Bose–Hubbard model on the chain at fixed chemical potential: moment bootstrap

Each site of the infinite chain holds any number of bosons, n = b†b. A site has 2 neighbours.
H = −Σ_⟨ij⟩ (b_i†b_j + h.c.) + 3 Σ n_i(n_i − 1).
Bound e, the lowest energy per site over all particle numbers.

Bounds and proved ranges are rounded outwards (lower ends down, upper ends up). Gaps come from the rounded bounds.

For a first lower bound, dropping (b_i − b_j)†(b_i − b_j) ≥ 0 from every bond leaves 3n(n − 1) − 2n on each site. For n = 0, 1, 2, … this convex function starts 0, −2, 2, 12, so e ≥ −2.

Trial states give the upper bounds −0.7102 from a mean-field product with ⟨n⟩ = 0.65 and |⟨b⟩| = 0.69; −0.7925 from a product of clusters of 4 sites; −0.8225, −0.8407, −0.8430 and −0.8430 from matrix-product states of bond dimension 2, 4, 8 and 12.

The bootstrap works with the moments of a large periodic lattice's ground state, which stays a ground state when averaged over the space group, complex conjugation and the global phase. Let 1 be a neighbour of site 0, and average over the choices. Then
e = 3⟨b†²b²⟩ − 2⟨b₀†b₁⟩.
Minimizing this under constraints that the ground state obeys gives a lower bound. For any operators O, the matrix ⟨O†O′⟩ is positive (positivity), and ⟨[H, O]⟩ = 0 (stationarity). As no O can lower the energy, the matrix G(O, O′) = ½⟨O†[H, O′] + O′†[H, O]⟩ is positive too (stability). For example,
G(b, b) = −6⟨b†²b²⟩ + 2⟨b₀†b₁⟩
G(b†, b†) = 12⟨n⟩ + 6⟨b†²b²⟩ − 2⟨b₀†b₁⟩
G(n, n) = 2⟨b₀†b₁⟩
G(b², b²) = −6⟨b†²b²⟩ − 12⟨b†³b³⟩ + 4⟨b₀†²b₀b₁⟩
G(b†b², b†b²) = −6⟨b†²b²⟩ − 18⟨b†³b³⟩ − 6⟨b†⁴b⁴⟩ + 4⟨b₀†²b₀b₁⟩ + 2⟨b₀†³b₀²b₁⟩
G(b†², b†²) = 12 + 96⟨n⟩ + 78⟨b†²b²⟩ + 12⟨b†³b³⟩ − 8⟨b₀†b₁⟩ − 4⟨b₀†²b₀b₁⟩
G(b, b†b²) = −6⟨b†²b²⟩ − 6⟨b†³b³⟩ + 2⟨b₀†²b₀b₁⟩

The first rung is positivity for the operators 1, b₀², b₀³, and b, b† and n on site 0 and its 2 neighbours. Later rungs add stationarity and stability, which grow with the moments in use, and these groups of operators with their adjoints (not counting any that the first rung has):
hops (16 operators): b_i†b_j, n_j on bonds with an end within two steps
far (24 operators): b within seven steps
two-step (6 operators): b_i†b_k for two-step paths that contain site 0
cubics (70 operators): b_i, n_i b_i, n_i b_j, b_i†b_j² on the hops' bonds
pairs (25 operators): b_i², b_i b_j there
quartics (37 operators): b_i†²b_i², b_i†²b_i b_j, n_i n_j there
integers: ⟨O†(n₀ − m)(n₀ − m − 1)O′⟩ is positive, for m = 0…3 and O of degree 2 or less
Each dual certificate is checked in interval arithmetic. Its residual is controlled by a priori bounds ⟨b†ᵏbᵏ⟩ ≤ 1.4, 0.45, 0.30, 0.20, … for k = 1, 2, …, which follow from G(bᵏ, bᵏ) ≥ 0.

Each row keeps the earlier constraints. Where there was a choice, the first column shows the gap that each candidate would leave, and the best was taken. Gaps to −0.8430 are relative to the size of the best trial state's hopping energy, which is 1.08.
gap if added | added | moments | largest matrix | e ≥ | gap | seconds (other candidates excluded)
– | first rung | 7 | 4 | −2.0001 | 107% | 0.02
– | stationarity and stability | 10 | 4 | −2.0001 | 107% | 0.02
hops 26%, far 107%, two-step 78%, cubics 10%, pairs 107%, quartics 107%, integers 107%* | cubics | 118 | 38 | −0.9536 | 10% | 0.09
hops 8.7%, far 9.9%, two-step 10%, pairs 8.6%, quartics 8.9%, integers 6.9% | integers | 533 | 38 | −0.9172 | 6.9% | 1
hops 5.9%, far 6.5%, two-step 6.9%, pairs 6.5%, quartics 6.4% | hops | 626 | 38 | −0.9066 | 5.9% | 2
far 5.7%, two-step 5.6%, pairs 5.7%*, quartics 3.8% | quartics | 707 | 57 | −0.8843 | 3.8% | 1
far 3.8%, two-step 3.4%, pairs 3.5% | two-step | 778 | 63 | −0.8792 | 3.4% | 2
far 3.4%, pairs 3.1% | pairs | 851 | 63 | −0.8765 | 3.1% | 2
– | far | 956 | 63 | −0.8764 | 3.1% | 3
The last rung has 93 stationarity equations. Its gap is 14% without stability, 5.4% without quartics, 5.3% without hops, 3.7% without integers, 3.6% without cubics, 3.5% without two-step, 3.4% without pairs, 3.3% without stationarity and still 3.1% without far. An asterisk means that the solver stalled short of the optimum, and the entry is the best that was certified with those constraints or some of them.

Some optimal moments of the first and last rungs follow. They are uncertified, and quantities at an optimum use their unrounded values. Extremizing a moment on the last rung, with the energy held below the best trial state's, proves a range for it. A dash marks a first-rung moment that isn't in e.
moment | first rung | last rung | proved range
⟨n⟩ | 1.00 | 0.71 | 0.60 to 0.84
⟨b†²b²⟩ | 0.000 | 0.082 | 0.046 to 0.121
⟨b₀†b₁⟩ | 1.00 | 0.56 | 0.49 to 0.61
⟨n₀n₁⟩ | – | 0.41 | 0.25 to 0.60
⟨b†³b³⟩ | – | 0.0019 | 0.0001 to 0.0044
At the last optimum, G(b, b†b²)² ≤ G(b, b) G(b†b², b†b²) reads 0.165² ≤ 0.631 × 0.162. The density is strictly between 0 and 1, which excludes a Mott insulator of integer filling. Maximizing e under the same constraints, with no trial state, gives e ≤ −0.3439. In all, −0.8764 ≤ e ≤ −0.8430. Fitted to the last rung's moments, the operator A ≈ b₀ + 2.24n₀b₀ − 0.65 Σ_j b_j − 0.1n₀ Σ_j b_j − 0.39 Σ_j n_j b_j has ⟨A†A⟩ = 0.0042 before rounding, against 0.71 for its first term alone, so its square is a nearly tight constraint.

With stationarity, stability, cubics, integers and hops added, at other chemical potentials:
coefficient of Σ n | e ≥ | trial state's e | ⟨n⟩
3/2 | −0.111 | −0.088 | 0.19 to 0.42
−3/2 | −2.225 | −2.144 | 0.86 to 1.09
−3 | −3.82 | −3.70 | 1.01 to 1.33